Ground-state bootstrap of two coupled Kerr oscillators with two-photon driving

Bosonic modes a and b have, with no cut-off on the number of quanta,
  H = a†²a² + 2a†a + 3(a†² + a²) + 2b†²b² + b†b + 0.5(a†b + b†a).
Bound its lowest eigenvalue E₀ on both sides.

Bounds, including derived ones, are rounded outwards (lower ones down, upper ones up). Widths and growth factors come from the printed numbers, and keep two significant digits.

Means are taken in a ground state, averaged over (a, b) → (−a, −b) and complex conjugation, so they are real. The equations of motion are
  [a, H] = 2a†a² + 6a† + 2a + 0.5b
  [b, H] = 4b†b² + 0.5a + b
Stationarity, ⟨[O, H]⟩ = 0, gives
  O = a²: 4⟨a†a³⟩ + 6⟨a²⟩ + 12⟨a†a⟩ + ⟨ab⟩ + 6 = 0
  O = a†b: −2⟨a†b†a²⟩ + 4⟨b†²ab⟩ + 0.5⟨a†a⟩ − 6⟨ab⟩ − ⟨b†a⟩ − 0.5⟨b†b⟩ = 0
  O = ab: 2⟨a†a²b⟩ + 4⟨b†ab²⟩ + 0.5⟨a²⟩ + 3⟨ab⟩ + 6⟨b†a⟩ + 0.5⟨b²⟩ = 0
  O = b²: 8⟨b†b³⟩ + ⟨ab⟩ + 6⟨b²⟩ = 0
No operator lowers the ground energy, so ⟨O†[H, O]⟩ ≥ 0:
  O = a: −2⟨a†²a²⟩ − 6⟨a²⟩ − 2⟨a†a⟩ − 0.5⟨b†a⟩ ≥ 0
  O = a†: 2⟨a†²a²⟩ + 6⟨a²⟩ + 6⟨a†a⟩ + 0.5⟨b†a⟩ + 2 ≥ 0
  O = b: −4⟨b†²b²⟩ − 0.5⟨b†a⟩ − ⟨b†b⟩ ≥ 0
  O = b†: 4⟨b†²b²⟩ + 0.5⟨b†a⟩ + 9⟨b†b⟩ + 1 ≥ 0
  O = a†a: −12⟨a²⟩ − 0.5⟨b†a⟩ ≥ 0
  O = a†b: 2⟨a†²b†a²b⟩ − 4⟨a†b†²ab²⟩ − 0.5⟨a†b†a²⟩ + 6⟨b†a²b⟩ + 5⟨a†b†ab⟩ + 0.5⟨b†²ab⟩ − 4⟨b†²b²⟩ − 0.5⟨b†a⟩ + ⟨b†b⟩ ≥ 0

For a short certificate, H equals −5.2 + Σ v†Gv, where the positive pivots of G's Gaussian elimination show that it is a sum of squares:
  v = (b², a², 1), G = [2, 0, 0.165; 0, 1, 2.109; 0.165, 2.109, 4.528], pivots ≈ 2.0, 1.0, 0.067
    v†Gv = a†²a² + 2b†²b² + 2.109(a†² + a²) + 0.165(b†² + b²) + 4.528
  v = (b, a, b†, a†), G = [0.924, 0.697, −0.165, 0.315; 0.697, 1.404, −0.315, 0.891; −0.165, −0.315, 0.076, −0.197; 0.315, 0.891, −0.197, 0.596], pivots ≈ 0.92, 0.88, 0.0052, 0.0023
    v†Gv = 0.891(a†² + a²) + 2a†a + 0.5(a†b + b†a) − 0.165(b†² + b²) + b†b + 0.672
So E₀ ≥ −5.2.

By themselves, squares O†O with O above degree 2 add nothing, since their leading terms can't cancel. They count in the rows that impose both ⟨O†O⟩ ≥ 0 and ⟨O†[H, O]⟩ ≥ 0. The table has the least and greatest ⟨H⟩ that the constraints allow, for all O up to a degree, from exactly checked semidefinite duals. The width between them is relative to 0.254, the best upper bound's gain over the best coherent state, whose energy is about −4.361.

constraints | free moments | lower | upper | width | seconds
squares only | 25 | −5.120 | none | — | 0.05
both, degree 2 | 35 | −5.112 | −2.980 | 8.4 | 0.1
both, degree 3 | 76 | −4.6248 | −4.520 | 0.41 | 0.7
both, degree 4 | 138 | −4.614969627 | −4.61437 | 0.0024 | 8
both, degree 5 | 225 | −4.614969583 | −4.614969582 | 3.9×10⁻⁹ | 84

A trial state with 30 oscillator states a mode gives E₀ ≤ −4.614969582. With constraints left out at degree 4, each bound's distance from the opposite end of the best interval, [−4.614969583, −4.614969582], grows by the factor in brackets:

restriction | lower | upper
O above degree 2 only annihilates | −4.629 (×3.1×10⁵) | −4.495 (×200)
O above degree 2 has at most one creation operator | −4.61519 (×4900) | −4.554 (×100)
no O above degree 2 mixes modes | −4.6175 (×56000) | −4.543 (×120)
⟨O†[H, O]⟩ ≥ 0 only to degree 3, stationarity kept | −4.61496972 (×3.1) | −4.6135 (×2.5)
⟨O†O⟩ only to degree 3 | −4.615066 (×2100) | −4.551 (×110)

With ⟨H⟩ at most the trial state's energy, the constraints bound other means, beside uncertified values.

mean of | certified at degree 4 | an optimum with squares only
a†a | [1.80446, 1.80447] | 1.69
b†b | [0.16179, 0.16180] | 0.12
a†²a² | [4.06352, 4.06354] | 4.43
a†² + a² | [−3.97986, −3.97985] | −4.21
a†b + b†a | [−1.05401, −1.05400] | −0.89
a†b† + ab | [1.15181, 1.15182] | 1.14
a†b†ab | [0.35017, 0.35018] | 0.33

The best coherent state, rounded to a = 1.4i and b = −0.4i, gives E₀ ≤ −4.347. The ratio ⟨a†²a²⟩/⟨a†a⟩² is in [1.2479, 1.2480], so the quanta are bunched. The variance of a + a† is in [0.6290, 0.6291], below the vacuum's 1. The covariance of a†a and b†b is positive, in [0.05820, 0.05824].